Lowest level of an octomino with free, attractive and repulsive walls

A B · · · ·
C D E F G H

In the union of these 8 unit squares, a particle has the energy ∫|∇ψ|² + ∮αψ², so that ∂ψ/∂n + αψ = 0 on the boundary. Here α = 0.5 along the left of AC; α = −1 along the top of AB; and α = 0 (free, or Neumann) on every other wall. Bound the lowest eigenvalue λ, in the continuum, and decide its sign. How does λ respond to a change of one wall?

Bounds are rounded outwards (lower ones down, upper ones up). Gaps come from the printed numbers.

A constant ψ gives λ ≤ (0.5×2 − 1×2)/8 = −1/8. Along a straight run of squares, the energy per unit probability is at least the lowest level of an interval with the same length and end coefficients.

direction | runs | length | α at the ends | level ≥
along x | AB | 2 | 0, 0.5 | 0.1850
along x | CDEFGH | 6 | 0, 0.5 | 0.0394
along y | AC, BD | 2 | −1, 0 | −1.0665
along y | E, F, G, H | 1 | 0, 0 | 0

No square's two runs are cheaper than C's, so slicing gives λ ≥ −1.0271.

From above, try a piecewise bilinear ψ with these corner values:

13 18 20  ·  ·  ·  ·
 5  7  6  2  1  0  0
 3  4  3  2  1  0  0

Summed over A to H, ∫|∇ψ|² = (624 + 948 + 52 + 60 + 60 + 6 + 6 + 0)/6 = 878/3 and ∫ψ² = (4470 + 6324 + 838 + 930 + 408 + 84 + 12 + 0)/36 = 6533/18. The integral of ψ² is 1811/3 where α = −1 and 308/3 where α = 0.5. So λ ≤ −4674/6533 ≤ −0.7154.

Hersch's method gives each shared edge its own number p, and adds p∫ψ² over that edge to the energy on one side and −p∫ψ² on the other, which changes nothing in total. Each square then separates into intervals with these Robin coefficients at their ends (α at walls), and λ is at least the lowest square's level. The table gives each interval's two coefficients and its ground state, with rounded constants and coordinates measured within the square, and adds up the exact levels, each rounded down.

square | x ends: ground state | y ends: ground state | level ≥
A | (0.5, −0.16): cos(0.483x − 0.80) | (0.84, −1): cosh(1.03y + 1.2) | 0.2331 − 1.0526 = −0.8195
B | (0.16, 0): cos(0.390(1−x)) | (1.08, −1): sinh(0.988y + 1.6) | 0.1518 − 0.9756 = −0.8238
C | (0.5, −0.09): cos(0.566x − 0.72) | (0, −0.84): cosh(1.07y) | 0.3202 − 1.1365 = −0.8163
D | (0.09, 0.9): cos(0.891x − 0.10) | (0, −1.08): cosh(1.27y) | 0.7939 − 1.6038 = −0.8099
E | (−0.9, 0.89): cosh(0.902(1−x) + 2.5) | (0, 0): 1 | −0.8136
F | (−0.89, 0.85): cosh(0.898(1−x) + 1.8) | (0, 0): 1 | −0.8068
G | (−0.85, 0.65): cosh(0.896(1−x) + 0.92) | (0, 0): 1 | −0.8034
H | (−0.65, 0): cosh(0.905(1−x)) | (0, 0): 1 | −0.8184

Hence λ ≥ −0.8238, set by B. Subdividing tightens this. Each row below uses the optimal p on its grid for the lower bound, and Rayleigh–Ritz with piecewise biquadratic functions for the upper one. The best trial state's kinetic energy is 0.983. Graded parts grow as 1:3:5:… from both ends.

parts per side | numbers p | functions | lower | upper | gap/kinetic energy | time
1 | 8 | 49 | −0.8205 | −0.8066 | 1.4% | 10 ms
2 equal | 48 | 161 | −0.8155 | −0.8095 | 0.61% | 20 ms
4 graded | 224 | 577 | −0.8123 | −0.8106 | 0.17% | 30 ms
8 graded | 960 | 2177 | −0.81125 | −0.81081 | 0.045% | 90 ms
16 graded | 3968 | 8449 | −0.81096 | −0.81084 | 0.012% | 0.3 s

The attraction pulls λ below zero, which the constant trial state is the first to prove.

With a single wall changed, the same two methods give these enclosures of λ, for each of the six walls.

wall | α | lower | upper
left of AC | 0.5 → 0 | −1.008 | −1.007
top of AB | −1 → 0 | 0.05641 | 0.05644
right of B | 0 → ∞ | −0.1037 | −0.0996
bottom of CDEFGH | 0 → ∞ | −0.6771 | −0.6767
top of EFGH | 0 → ∞ | −0.725 | −0.712
right of H | 0 → ∞ | −0.8110 | −0.8107